Hydrogen in a hard sphere with a transverse electric field and a magnetic field

In atomic units and without spin, H = ½(p + A)² − 1/r + 0.4x, with A = 0.45(−y, x, 0), in the continuum ball r < 3, with ψ = 0 at its wall. Enclose E, the lowest level with even parity in z. Levels are counted within that sector.

Bounds are rounded outwards (lower ones and floors down, upper ones up). Gaps come from the printed numbers.

Split off U = 0.4x + 0.10125(x² + y²), which is at least −1.2 in the ball. The rest, including 0.45L_z, separates, and local energies bound its first levels:
level | orbital (m) | at least | with U = −1.2
1 | 1s | −0.424 | −1.624
2 | 2p (−1) | 0.031 | −1.169
3 | 3d (−2) | 0.392 | −0.808
4 | 4f (−3) | 0.853 | −0.347
5 | 2p (1) | 0.931 | −0.269
6 | 2s | 1.111 | −0.089
7 | 3d (0) | 1.292 | 0.092
8 | 5g (−4) | 1.437 | 0.237
9 | 4f (−1) | 1.753 | 0.553

Try f = (3 − r)Y(0, 0), where Y(ℓ, m) are normalized spherical harmonics with Condon–Shortley signs.
  xY(0, 0) = r[−(√6/6)Y(1, 1) + (√6/6)Y(1, −1)], and ⟨r⟩ = 3/2.
  (x² + y²)Y(0, 0) = r²[(2/3)Y(0, 0) − (2√5/15)Y(2, 0)], and ⟨r²⟩ = 18/7.
With ⟨½p²⟩ = 5/9 and ⟨1/r⟩ = 5/6, ⟨H⟩ ≈ 5/9 − 5/6 + 0.17357, so E ≤ −0.104, and the variance is 0.5494. Temple's bound E ≥ ⟨H⟩ − variance/(ρ − ⟨H⟩) needs a floor ρ under level 2 but above ⟨H⟩, and −1.169 is too low.

To raise it, replace U by sU − 1.2(1 − s), so that every level rises with s. A floor ρ for one level then stays valid at larger s. There, each negative root of (H − ρ)v = μ(H − ρ)²v in a basis gives a floor ρ + 1/μ for one of the levels below (Lehmann). With 455 polynomials, and each s chosen beforehand from their Ritz values:
s | floor used | new floors, from level 1 | seconds, given the matrices
0.15 | 0.553 for level 9 | −1.431, −0.957, −0.580, −0.109, −0.059, 0.125, 0.299, 0.481 | 0.07
0.25 | 0.481 for level 8 | −1.305, −0.821, −0.429, 0.049, 0.075, 0.268, 0.436 | 0.07
0.3 | 0.436 for level 7 | −1.242, −0.755, −0.354, 0.128, 0.140, 0.339 | 0.07
0.4 | 0.339 for level 6 | −1.119, −0.624, −0.206, 0.268, 0.286 | 0.07
0.7 | 0.268 for level 4 | −0.761, −0.247, 0.228 | 0.06
1 | 0.228 for level 3 | −0.415, 0.112 | 0.06
With ρ = 0.112 as the floor for level 2, the single function f gives E ≥ −0.1042 − 0.5494/0.2162 ≥ −2.7. Four orthogonal functions, each normalized, do better:
function | row of H | row of H² | coefficient
(3 − r)Y(0, 0) | −0.104, 0.556, −0.262, 0.262 | 0.5602, 0.9171, −0.4297, 0.1940 | 5
(3 − r)(r − 3/2)Y(0, 0) | 0.556, 1.369, −0.173, 0.173 | 0.9171, 4.1683, −0.8044, 0.6485 | −1
r(3 − r)Y(1, 1) | −0.262, −0.173, 1.337, 0 | −0.4297, −0.8044, 2.6889, −0.1200 | 1
r(3 − r)Y(1, −1) | 0.262, 0.173, 0, 0.437 | 0.1940, 0.6485, −0.1200, 1.0921 | −1
That mixture has ⟨H⟩ ≈ −9.565/28 ≈ −0.342, ⟨H²⟩ ≈ 9.6921/28 ≈ 0.3461 and variance 0.229, so −0.85 ≤ E ≤ −0.34.

Lehmann's lower bound is Temple's for the best mixture. Here it and Ritz's upper bound use polynomials in r, x, y and z that vanish at the wall, and Δ ≈ 0.528 is the distance to level 2.
degree | functions | Lehmann from 0.112 | Ritz | gap/Δ | seconds, given the matrices
1 | 1 | −2.7 | −0.1 | 4.9 | 0.003
2 | 4 | −0.79 | −0.36 | 0.81 | 0.003
3 | 10 | −0.455 | −0.410 | 0.085 | 0.004
4 | 20 | −0.4171 | −0.4144 | 0.0051 | 0.004
5 | 35 | −0.41502 | −0.41476 | 4.9e-4 | 0.004
7 | 84 | −0.4147941 | −0.4147919 | 4.2e-6 | 0.007
9 | 165 | −0.4147920339 | −0.4147920271 | 1.3e-8 | 0.02
The first floor, −1.169, is below E itself.

The best function has ⟨x⟩ ≈ −0.484 (f has 0) and ⟨x² + y²⟩ ≈ 1.24 (f has 1.71), and its largest weights are 0.8704 on Y(0, 0), 0.1047 on Y(1, −1), 0.0155 on Y(1, 1), 0.0087 on Y(2, −2) and 4.3e-4 on Y(3, −3) (uncertified).

Scaling the applied fields:
factor | steps in s | level 2's floor before | after | lower | upper
0.1 | 1 | 0.316 | 0.377 | −0.42383 | −0.42382
0.3 | 1 | −0.014 | 0.354 | −0.42273 | −0.42272
0.7 | 4 | −0.674 | 0.209 | −0.41821 | −0.41820
1 | 6 | −1.169 | 0.112 | −0.41480 | −0.41479
1.3 | 7 | −1.664 | −0.213 | −0.41440 | −0.41439